Band minimum with Raman-type spin–orbit coupling, in a rectangular lattice with plane group p2mm

A spin-½ particle in the infinite plane has H = p² + 0.8 p₁σy + 0.3 σz + V, where p₁ and p₂ are the components of −i∇ along ∇x and across it (on the side of ∇y), and

V = −0.8 C₁ + C₂
C₁ = cos x cos y
C₂ = cos x cos 2y

The coordinates are the phases bᵢ·r of the cell's reciprocal basis, so ∇² = ∂x² + 0.75∂y², with energies in units of ħ²b₁²/2m. Reciprocal vectors G = (h, j) have integer entries, and |G|² = h² + 0.75j². Bound its least energy E₁ over all Bloch vectors.

Bounds are rounded outwards (lower ones down, upper ones up), and squared distances are rounded up. Percentages come from the printed numbers.

Term by term, V ≥ v = −(0.8×1 + 1×1) = −1.8. First bound E₀, the least energy of p² + V, whose eigenfunction is positive and so fully symmetric.

function | t = p² | mean square
f₁ = 1 | 0 | 1
f₂ = cos y | 0.75 | 1/2
f₃ = cos x cos y | 1.75 | 1/4
f₄ = cos 2y | 3 | 1/2
f₅ = cos 2x | 4 | 1/2
f₆ = cos x cos 2y | 4 | 1/4
f₇ = cos 2x cos y | 4.75 | 1/4
f₈ = cos 3y | 6.75 | 1/2
f₉ = cos 2x cos 2y | 7 | 1/4
f₁₀ = cos 2x cos 3y | 10.75 | 1/4

C₁f₁ = f₃
C₂f₁ = f₆
Vf₁ = −0.8 f₃ + f₆
C₁f₃ = (1/4) f₁ + (1/4) f₄ + (1/4) f₅ + (1/4) f₉
C₂f₃ = (1/4) f₂ + (1/4) f₇ + (1/4) f₈ + (1/4) f₁₀
Vf₃ = −0.2 f₁ + 0.25 f₂ − 0.2 f₄ − 0.2 f₅ + 0.25 f₇ + 0.25 f₈ − 0.2 f₉ + 0.25 f₁₀

Orthogonal to f₁ and f₃, p² + V ≥ t + v ≥ 0.75 − 1.8 = −1.05. So E = −1.099 is a lower bound if the Schur complement of p² + V − E on f₁ and f₃ is nonnegative. Each other function lowers that by at most the product of its couplings over t + v − E, which leaves [[a, b], [b, c]], with
a = 1.099 − 0.25/3.299 ≥ 1.0232
c = 0.71225 − 0.03125/0.049 − 0.02/2.299 − 0.02/3.299 − 0.015625/4.049 − 0.03125/6.049 − 0.01/6.299 − 0.015625/10.049 ≥ 0.0475
b = −0.2
As a > 0 and ac ≥ b², E₀ ≥ −1.099. From above, f₁ + u f₃ has energy (−0.4 u + 0.4375 u²)/(1 + 0.25 u²), and u = 0.44 gives E₀ ≤ −0.087. More functions give −0.1736 ≤ E₀ ≤ −0.1735.

Without V the least energy is min [p² − √(0.64 p² + 0.09)] = −0.300625, so E₁ ≥ −2.101. Multiplying the minimizing spinor plane wave by that eigenfunction gives E₁ ≤ E₀ − 0.300625 ≤ −0.474. Completing squares, H = (p₁ + 0.4σy)² + p₂² − 0.16 + 0.3σz + V. A gauge field, even a matrix one, can't bring the kinetic energy below that of the spinor's modulus, so this diamagnetic inequality gives E₁ ≥ E₀ − 0.16 − 0.3 ≥ −0.634. Or give a share s of p² to the spin terms and the rest to V, and add the two parts' least energies. These rows include the best of s = 0.1, 0.2, …, 0.9:

s | spin part ≥ | lattice part ≥ | E₁ ≥
0.2 | −0.829 | −0.233 | −1.062
0.4 | −0.457 | −0.343 | −0.800
0.6 | −0.352 | −0.541 | −0.893

V's symmetries, with the spin turned to match and time reversed for each reflection, leave 1/4 of the zone, a quadrilateral with corners Γ = (0, 0), Y = (0, 1/2), X = (1/2, 0) and S = (1/2, 1/2). Keep 142 spinor waves, and use H ≥ p² − 0.8 |p| − 2.1 on the rest, with |p| ≥ |G| − max |k|, in a Schur complement at energy 0.5, to get a lower matrix. Cut the domain into cells, and let μ be the lower matrix's least eigenvalue at k, which is at most the lowest band there. For any point c, μ − |k − c|² is concave in k, so its least value at the corners bounds the whole cell. With rounded entries, eight triangles give E₁ ≥ −0.519:

corners | μ there | c | squared distance to c | least difference
Γ, (0, 1/4), (1/8, 1/8) | −0.503, −0.476, −0.496 | (0.04, 0.05) | 0.004, 0.032, 0.012 | −0.508
Γ, (1/4, 0), (1/8, 1/8) | −0.503, −0.500, −0.496 | (0.12, 0) | 0.015, 0.017, 0.012 | −0.518
(0, 1/4), Y, (1/4, 1/4) | −0.476, −0.439, −0.475 | (0.12, 0.28) | 0.016, 0.051, 0.018 | −0.493
(1/8, 1/8), (0, 1/4), (1/4, 1/4) | −0.496, −0.476, −0.475 | (0.12, 0.16) | 0.001, 0.021, 0.023 | −0.498
(1/8, 1/8), (1/4, 0), (1/4, 1/4) | −0.496, −0.500, −0.475 | (0.2, 0.06) | 0.009, 0.006, 0.030 | −0.506
(1/4, 0), X, (1/4, 1/4) | −0.500, −0.488, −0.475 | (0.35, 0.06) | 0.013, 0.026, 0.038 | −0.514
(1/4, 1/4), Y, S | −0.475, −0.439, −0.444 | (0.25, 0.45) | 0.030, 0.065, 0.065 | −0.509
(1/4, 1/4), X, S | −0.475, −0.488, −0.444 | (0.45, 0.19) | 0.043, 0.030, 0.075 | −0.519

Ritz's value at (1/16, 0), found by the bisection below, gives E₁ ≤ −0.502184. The slack is the distance to the best upper bound, as a share of E₀ − E₁ ≈ 0.329. Now bisect the worst cell repeatedly, each half keeping its parent's bound if that is better. Here the corner values and distances aren't rounded.

method | E₁ ≥ | slack | time
diamagnetic | −0.634 | 40% | –
sharing, s = 0.4 | −0.800 | 91% | –
two triangles | −0.585 | 25% | 37 ms
eight triangles | −0.518 | 4.8% | 0.2 s
30 triangles | −0.50288 | 0.21% | 0.7 s
120 triangles | −0.502214 | 0.0091% | 3.0 s

So −0.502214 ≤ E₁ ≤ −0.502184. The spin terms gain between 1.09 and 1.10 times what they do without V. At other couplings:

spin–orbit terms times | E₀ − E₁ | without V | a near-best k
0.5 | [0.305, 0.306] | 0.300 | (0, 0)
1 | [0.328, 0.329] | 0.301 | (0.06, 0)
1.5 | [0.473, 0.474] | 0.423 | (0.50, 0)